A dilute three-dimensional Bose gas with four repulsive steps

Spinless bosons fill space, with ħ = mass = 1 and a pair potential v(r) that is 25 up to r = 0.5, 16 up to r = 0.6, 4 up to r = 0.7, 1 up to r = 1 and 0 beyond. We bound the ground-state energy per particle, e, in the thermodynamic limit, at the densities n = 0.00002, n = 0.000001, n = 5×10⁻¹² and n = 2×10⁻¹⁷.

Bounds on e are rounded outwards (lower ones down, upper ones up), and the gaps between them come from the printed numbers. Each k² is rounded down.

Solve ∇²f = vf outwards, with sinh(κr)/r and cosh(κr)/r, κ = √v: κ = 5 gives f′/f = 3.068 at r = 0.5, κ = 4 gives f′/f = 2.780 at r = 0.6, κ = 2 gives f′/f = 1.936 at r = 0.7 and κ = 1 gives f′/f = 0.8464 at r = 1. Matching 1 − a/r gives the scattering length a = 0.8464/1.8464 = 0.4584. Energies marked * are in units of the dilute limit, 2πna. The mean field would give e* ≤ 4.179.

Dyson's lemma. If −∇²f + vf = k²f has f > 0 and f′ ≥ 0 up to R, then integrating along rays in the other particles' Voronoi cells gives H ≥ k²X/2, where X counts the particles with a neighbour within R. The others form a packing, so their share is at most √2/(nR³) (Hales), and e ≥ k²(1 − share)/2.

From above, take such an f with f′(b) just above 0, scaled to 1 from b on. Its product over pairs has e = (n/2)∫g(v − ½∇²ln f) (Jackson–Feenberg). The bracket is nonnegative, and as f ≤ 1 the pair distribution obeys g ≤ f²/(1 − h)², with h = n∫(1 − f²). So e ≤ e₂/(1 − h)², where e₂ = (n/2)∫(f′² + vf²).

Quantity | n = 0.00002 | n = 0.000001 | n = 5×10⁻¹² | n = 2×10⁻¹⁷
na³ | 1.93×10⁻⁶ | 9.63×10⁻⁸ | 4.82×10⁻¹³ | 1.93×10⁻¹⁸
R | 51 | 140 | 8800 | 550000
k² | 0.0000105 | 5.04×10⁻⁷ | 2.01×10⁻¹² | 8.26×10⁻¹⁸
packed share | 0.533 | 0.515 | 0.415 | 0.425
e* ≥ | 0.0425 | 0.0424 | 0.0408 | 0.0412
b | 20 | 50 | 3000 | 200000
h | 0.00933 | 0.00291 | 0.0000519 | 9.25×10⁻⁷
e₂* | 1.0282 | 1.01108 | 1.00018 | 1.0000
e* ≤ | 1.0477 | 1.0170 | 1.0003 | 1.0001

Cells (Lieb–Yngvason). In Neumann cells of side ℓ, keep a share η of the kinetic energy, with gap Δ = ηπ²/(2ℓ²), and turn the rest into UX, with U = (1 − η)k²/2. In the constant state |0⟩ of p particles, let q be the chance that a pair is within R, and q₀ ≤ 1 its value without walls. Then ⟨X⟩ ≥ x = p(q/q₀)(1 − (1 − q₀)^(p−1)), and counting pairs gives ⟨X²⟩/⟨X⟩ ≤ w = min(p, p(p − 1)q[2 + (p − 2)(4q₀ + (p − 3)q)]/x). Since X ≥ X|0⟩⟨0|X/⟨X⟩, the cell's energy Eₚ is at least the smaller root of E² − (Δ + Uw)E + ΔUx, and E₁ = 0. If Eₚ ≥ μp − c up to a p at which Eₚ ≥ μp, superadditivity extends that to all p, and e ≥ μ − c/(nℓ³). The tables show a few p, and their x, w and Eₚ* use unrounded inputs.

n = 0.00002: ℓ = 53, R = 17, k² = 0.000294 and η = 0.38 give Δ* = 11.6, U* = 1.58 and q = 0.09360. Take μ* = 0.3889.
p | 2 | 6 | 10
x | 0.1872 | 2.132 | 4.996
w | 2.000 | 6.000 | 10.00
Eₚ* | 0.2365 | 2.054 | 3.896
Eₚ* − μ*p | −0.5413 | −0.2794 | 0.007
The worst of all p ≤ 10 is p = 2, so e* ≥ 0.3889 − 0.5413/2.97754, which certifies 0.207.

n = 0.000001: ℓ = 160, R = 43, k² = 0.0000176 and η = 0.33 give Δ* = 22.1, U* = 2.05 and q = 0.05891. Take μ* = 0.5034.
p | 2 | 3 | 10 | 16
x | 0.1178 | 0.3391 | 3.868 | 8.343
w | 2.000 | 2.424 | 10.00 | 16.00
Eₚ* | 0.2051 | 0.5792 | 4.608 | 8.064
Eₚ* − μ*p | −0.8017 | −0.931 | −0.426 | 0.0096
The worst of all p ≤ 16 is p = 3, so e* ≥ 0.5034 − 0.931/4.096, which certifies 0.276.

n = 5×10⁻¹²: ℓ = 15000, R = 1700, k² = 2.8×10⁻¹⁰ and η = 0.12 give Δ* = 183, U* = 8.55 and q = 0.005350. Take μ* = 1.208.
p | 2 | 8 | 16 | 34 | 52
x | 0.01070 | 0.2942 | 1.231 | 5.452 | 12.23
w | 2.000 | 2.349 | 3.459 | 8.904 | 18.95
Eₚ* | 0.08373 | 2.293 | 9.484 | 38.71 | 69.39
Eₚ* − μ*p | −2.33227 | −7.371 | −9.844 | −2.362 | 6.574
The worst of all p ≤ 52 is p = 16, so e* ≥ 1.208 − 9.844/16.875, which certifies 0.624.

n = 2×10⁻¹⁷: ℓ = 1.6×10⁶, R = 76000, k² = 3.13×10⁻¹⁵ and η = 0.043 give Δ* = 1440, U* = 26.0 and q = 0.0004253. Take μ* = 1.670.
p | 2 | 41 | 82 | 204 | 326
x | 0.0008506 | 0.6914 | 2.775 | 16.84 | 41.94
w | 2.000 | 2.724 | 4.919 | 20.54 | 50.60
Eₚ* | 0.02135 | 17.33 | 69.32 | 400.7 | 804.7
Eₚ* − μ*p | −3.31865 | −51.14 | −67.62 | 60.02 | 260.28
The worst of all p ≤ 326 is p = 82, so e* ≥ 1.670 − 67.62/81.92, which certifies 0.844.

Result | n = 0.00002 | n = 0.000001 | n = 5×10⁻¹² | n = 2×10⁻¹⁷
e* ≥, cells reoptimized for Temple's Ux(Δ − Uw)/(Δ − Ux) | 0.179 | 0.246 | 0.614 | 0.843
best gap/upper bound | 80% | 73% | 38% | 16%